The order of the levels of a Coulomb potential with core polarization

In the continuum in three dimensions, H = −½∇² + V(r) in atomic units, with V(r) = −1/r − 3/(r² + 4)². A level's label starts with its number of radial nodes plus ℓ + 1. In what order do the lowest levels come, and how short a proof does each step have?

Bounds are rounded outwards (lower ones down, upper ones up), and each staircase's heights away from the curve that it bounds, sometimes with an extra margin. Gaps between levels come from the printed numbers.

At a fixed energy ε, w = √r times the radial function obeys w″ = Qw in the variable ln r, with Q = (ℓ + ½)² + 2r²(V − ε). By Sturm's theorem its zeros count the sector's levels below ε, and raising Q can only remove zeros. So a staircase above Q can prove that one level is below ε, and a staircase below Q that the next is above. The table lists consecutive levels from a validated integration, with the running number of states, not counting spin. It then gives the gap to the next level, between the middles of their intervals and relative to the lower one's binding energy, a separating ε, and the fewest steps found for the two staircases, with at most 60 each and round radii.

level | E between | states | gap | ε | steps
1s | −0.5949 and −0.5948 | 1 | 77% | −0.3 | 5 + 2
2p | −0.13811 and −0.13810 | 4 | 1.7% | – | none found
2s | −0.13582 and −0.13581 | 5 | 57% | −0.08 | 7 + 5
3p | −0.058771 and −0.058770 | 8 | 0.58% | – | none found
3s | −0.058429 and −0.058428 | 9 | 3.2% | – | none found
3d | −0.05658 and −0.05657 | 14 | 42% | −0.045 | 6 + 6
4p | −0.032533 and −0.032532 | 17 | 0.36% | – | none found
4s | −0.032417 and −0.032416 | 18 | 2.3% | – | none found
4d | −0.031687 and −0.031686 | 23 | – | – | –

On a step of height ±k², let a be k times its length in ln r. Then y = w′/w becomes k(y + k tanh a)/(k + y tanh a) for +k², and k(y − k tan a)/(k + y tan a) for −k². A finite first step starts w at y = k, and the last step adds a zero if it's entered with y < −k. A wall is an infinitely high step, which starts w at zero or ends the count. Each row gives the radius where a step ends, its height (proved in interval arithmetic), a, the new y and the zeros so far. The proof itself uses unrounded a and y.

For 1s < −0.3, Q = 0.25 − 2r + 0.6r² − 6r²/(4 + r²)², and a staircase above Q must give at least one zero:
r | height | a | y | zeros
0.34 | 0.26 | – | 0.5099 | 0
0.74 | −0.4 | 0.4919 | 0.1194 | 0
2.75 | −1.05 | 1.345 | −2.881 | 0
5 | 5.08 | 1.347 | 7.832 | 1
∞ | wall | – | – | 1

For 2p > −0.3, Q = 2.25 − 2r + 0.6r² − 6r²/(4 + r²)², and a staircase below Q must give no zeros:
r | height | a | y | zeros
20 | 0.218 | – | 0.4669 | 0
∞ | 202.235 | – | k ≈ 14.22 | 0

For 2s < −0.08, Q = 0.25 − 2r + 0.16r² − 6r²/(4 + r²)², and a staircase above Q must give at least two zeros:
r | height | a | y | zeros
0.265 | 0.26 | – | 0.5099 | 0
0.56 | −0.29 | 0.4029 | 0.1997 | 0
0.97 | −0.92 | 0.5269 | −0.3196 | 0
3.3 | −1.77 | 1.629 | 4.396 | 1
8.9 | −4.9 | 2.196 | −4.263 | 1
16 | 9.19 | 1.778 | 4.265 | 2
∞ | wall | – | – | 2

For 3p > −0.08, Q = 2.25 − 2r + 0.16r² − 6r²/(4 + r²)², and a staircase below Q must give at most one zero:
r | height | a | y | zeros
0.86 | 0.45 | – | 0.6708 | 0
1.6 | −0.9 | 0.5890 | 0.02516 | 0
2.6 | −2.22 | 0.7234 | −1.272 | 0
13 | −4.13 | 3.271 | −1.671 | 1
∞ | 3.25 | – | k ≈ 1.803 | 1

For 3d < −0.045, Q = 6.25 − 2r + 0.09r² − 6r²/(4 + r²)², and a staircase above Q must give at least one zero:
r | height | a | y | zeros
4.2 | 6.26 | – | 2.502 | 0
7 | −0.78 | 0.4511 | 0.8742 | 0
15 | −3.44 | 1.414 | −2.724 | 0
19 | 0.73 | 0.2020 | −7.005 | 0
29.5 | 25.57 | 2.225 | 5.845 | 1
∞ | wall | – | – | 1

For 4p > −0.045, Q = 2.25 − 2r + 0.09r² − 6r²/(4 + r²)², and a staircase below Q must give at most two zeros:
r | height | a | y | zeros
0.88 | 0.35 | – | 0.5916 | 0
1.65 | −1.17 | 0.6799 | −0.1962 | 0
2.85 | −3.06 | 0.9561 | −3.179 | 0
18.5 | −8.91 | 5.583 | −0.3506 | 2
23.5 | −3.97 | 0.4767 | −1.517 | 2
∞ | 4.94 | – | k ≈ 2.223 | 2